Ground-state bootstrap of a loop of three Josephson junctions

Superconducting islands 1 and 2 and the ground, 0, are joined by the junctions 1–0, 1–2 (two pairs at a time, flux phase π) and 2–0. A junction of the default area, 1, has capacitance C and Josephson energy 3, in units of e²/2C. H = 4nᵀc⁻¹n + V, where c is the capacitance matrix in units of C, nⱼ = −i ∂/∂φⱼ counts Cooper pairs, with no cut-off, and
  V = −3 cos φ₁ − 3 cos φ₂ + 3 cos(2φ₁ − 2φ₂).
Bound the ground energy E₀ on both sides.

Bounds, including derived ones, are rounded outwards (lower ones down, upper ones up). Gaps and growth factors come from the printed numbers, and keep two significant digits.

Here c = [2, −1; −1, 2], so the charging energy is (8n₁² + 8n₁n₂ + 8n₂²)/3. The ground state is invariant under (φ₁, φ₂) → (−φ₁, −φ₂) and (φ₁, φ₂) → (φ₂, φ₁). For an angle θ, write i[H, θ] = 2κm with [θ, m] = i, and V′ = i[m, V]. The stationarity of m sin tθ is the recursion 2κt⟨m cos tθ m⟩ = ⟨V′ sin tθ⟩ − ½κt³⟨cos tθ⟩. For instance, at t = 1:
  θ = 2φ₁ − 2φ₂: κ = 32/3, m = 0.25n₁ − 0.25n₂, V′ = 0.75 sin φ₁ − 0.75 sin φ₂ − 3 sin(2φ₁ − 2φ₂)
    ⟨m cos θ m⟩ = (−36 + 9⟨cos(2φ₁ − φ₂)⟩ + 9⟨cos(φ₁ − 2φ₂)⟩ − 128⟨cos(2φ₁ − 2φ₂)⟩ − 9⟨cos(3φ₁ − 2φ₂)⟩ − 9⟨cos(2φ₁ − 3φ₂)⟩ + 36⟨cos(4φ₁ − 4φ₂)⟩)/512
  θ = φ₁: κ = 8/3, m = n₁ + 0.5n₂, V′ = 3 sin φ₁ + 1.5 sin φ₂ − 3 sin(2φ₁ − 2φ₂)
    ⟨m cos θ m⟩ = (18 − 16⟨cos φ₁⟩ − 18⟨cos 2φ₁⟩ − 9⟨cos(φ₁ + φ₂)⟩ + 9⟨cos(φ₁ − φ₂)⟩ − 18⟨cos(φ₁ − 2φ₂)⟩ + 18⟨cos(3φ₁ − 2φ₂)⟩)/64

For a real periodic F, H is the local energy ε = (H exp F)/exp F plus a positive form in the operators ∂ⱼ − ∂ⱼF. Take
  F = 0.42 cos φ₁ + 0.42 cos φ₂ − 0.23 cos(2φ₁ − 2φ₂)
  ∂₁F = −0.42 sin φ₁ + 0.46 sin(2φ₁ − 2φ₂)
  ∂₂F = −0.42 sin φ₂ − 0.46 sin(2φ₁ − 2φ₂)
  ε = (−1411 − 3525 cos φ₁ − 3525 cos φ₂ + 441 cos 2φ₁ + 441 cos(φ₁ + φ₂) − 441 cos(φ₁ − φ₂) + 441 cos 2φ₂ + 483 cos(2φ₁ − φ₂) + 483 cos(φ₁ − 2φ₂) + 1025 cos(2φ₁ − 2φ₂) − 483 cos(3φ₁ − 2φ₂) − 483 cos(2φ₁ − 3φ₂) + 529 cos(4φ₁ − 4φ₂))/1875
A sum of squares proves ε ≥ −3.72, so E₀ ≥ −3.72. With more harmonics,
  F = 0.59 cos φ₁ + 0.51 cos φ₂ − 0.03 cos(2φ₁ − φ₂) − 0.24 cos(2φ₁ − 2φ₂) + 0.01 cos(3φ₁ − 2φ₂) − 0.01 cos(4φ₁ − 4φ₂)
  ε = (−8436 − 10460 cos φ₁ − 12732 cos φ₂ + 3481 cos 2φ₁ + 3009 cos(φ₁ + φ₂) − 2451 cos(φ₁ − φ₂) + 2601 cos 2φ₂ + 648 cos(2φ₁ − φ₂) + 2852 cos(φ₁ − 2φ₂) − 582 cos(3φ₁ − φ₂) + 2680 cos(2φ₁ − 2φ₂) − 1432 cos(3φ₁ − 2φ₂) − 2484 cos(2φ₁ − 3φ₂) + 263 cos(4φ₁ − 2φ₂) + 51 cos(3φ₁ − 3φ₂) + 636 cos(4φ₁ − 3φ₂) + 236 cos(3φ₁ − 4φ₂) − 27 cos(5φ₁ − 3φ₂) − 896 cos(4φ₁ − 4φ₂) − 476 cos(5φ₁ − 4φ₂) − 204 cos(4φ₁ − 5φ₂) + 7 cos(6φ₁ − 4φ₂) + 36 cos(6φ₁ − 5φ₂) + 384 cos(6φ₁ − 6φ₂) − 20 cos(7φ₁ − 6φ₂) + 16 cos(8φ₁ − 8φ₂))/7500
Now ε ≥ −3.38, so E₀ ≥ −3.38.

At level L, an operator O combines products of up to L of V's exponentials, and of up to L − 1 with one nⱼ. Every state has ⟨O†O⟩ ≥ 0, and the ground state is stationary and has ⟨O†[H, O]⟩ ≥ 0 too. The least and greatest ⟨H⟩ that they allow bound E₀, by exactly checked semidefinite duals. The gap is from the lower bound to the best trial energy, relative to the energy gained from V, −E₀ ≈ 2.72.

L | operators | lower, from ⟨O†O⟩ alone | lower | upper | gap | seconds
1 | 9 | −4.28 | −3.89 | none | 0.43 | 0.06
2 | 39 | −2.780 | −2.736 | −0.76 | 0.0069 | 0.2
3 | 103 | −2.7248 | −2.717273 | −1.97 | 6.6×10⁻⁶ | 3

Trial states give E₀ ≤ −2.34 (a product state) and E₀ ≤ −2.717255 (all |nⱼ| ≤ 15). With constraints left out at level 3:

restriction | lower | distance from the best trial energy grows by
only multiples of one term's angle | −2.754 | ×2000
⟨O†[H, O]⟩ ≥ 0 only at level 2, stationarity kept | −2.7196 | ×130
no product of three exponentials | −2.71755 | ×16
no new operator uses 2φ₁ − 2φ₂ | −2.7200 | ×150
no new operator uses φ₁ or φ₂ | −2.734 | ×930

The constraints bound other means too. The last two columns are uncertified.

mean of | certified at level 3, with ⟨H⟩ ≤ the trial energy | an optimum of ⟨O†O⟩ ≥ 0 at level 1 | product state
cos φ₁ | [0.58935, 0.59010] | 0.73 | 0.61
cos(2φ₁ − 2φ₂) | [−0.22436, −0.22414] | −0.48 | 0.024
n₁² | [0.3428, 0.3441] | 0.40 | 0.23
n₁n₂ | [−0.12707, −0.12645] | −0.20 | 0 within 10⁻⁴

O = −sin φ₁ + sin φ₂ − 0.2 sin(2φ₁ − 2φ₂) has zero mean, ⟨O[H, O]⟩ ≤ 2.177 and ⟨O²⟩ ≥ 0.968, so E₁ − E₀ ≤ 2.249 (diagonalization gives 1.344). Second-order perturbation theory gives −3.80, which is provably too low. The harmonic approximation min V + ½Σω, with min V ≈ −7.416 and ω ≈ 4.28, 8.16, gives −1.196, which is provably too high.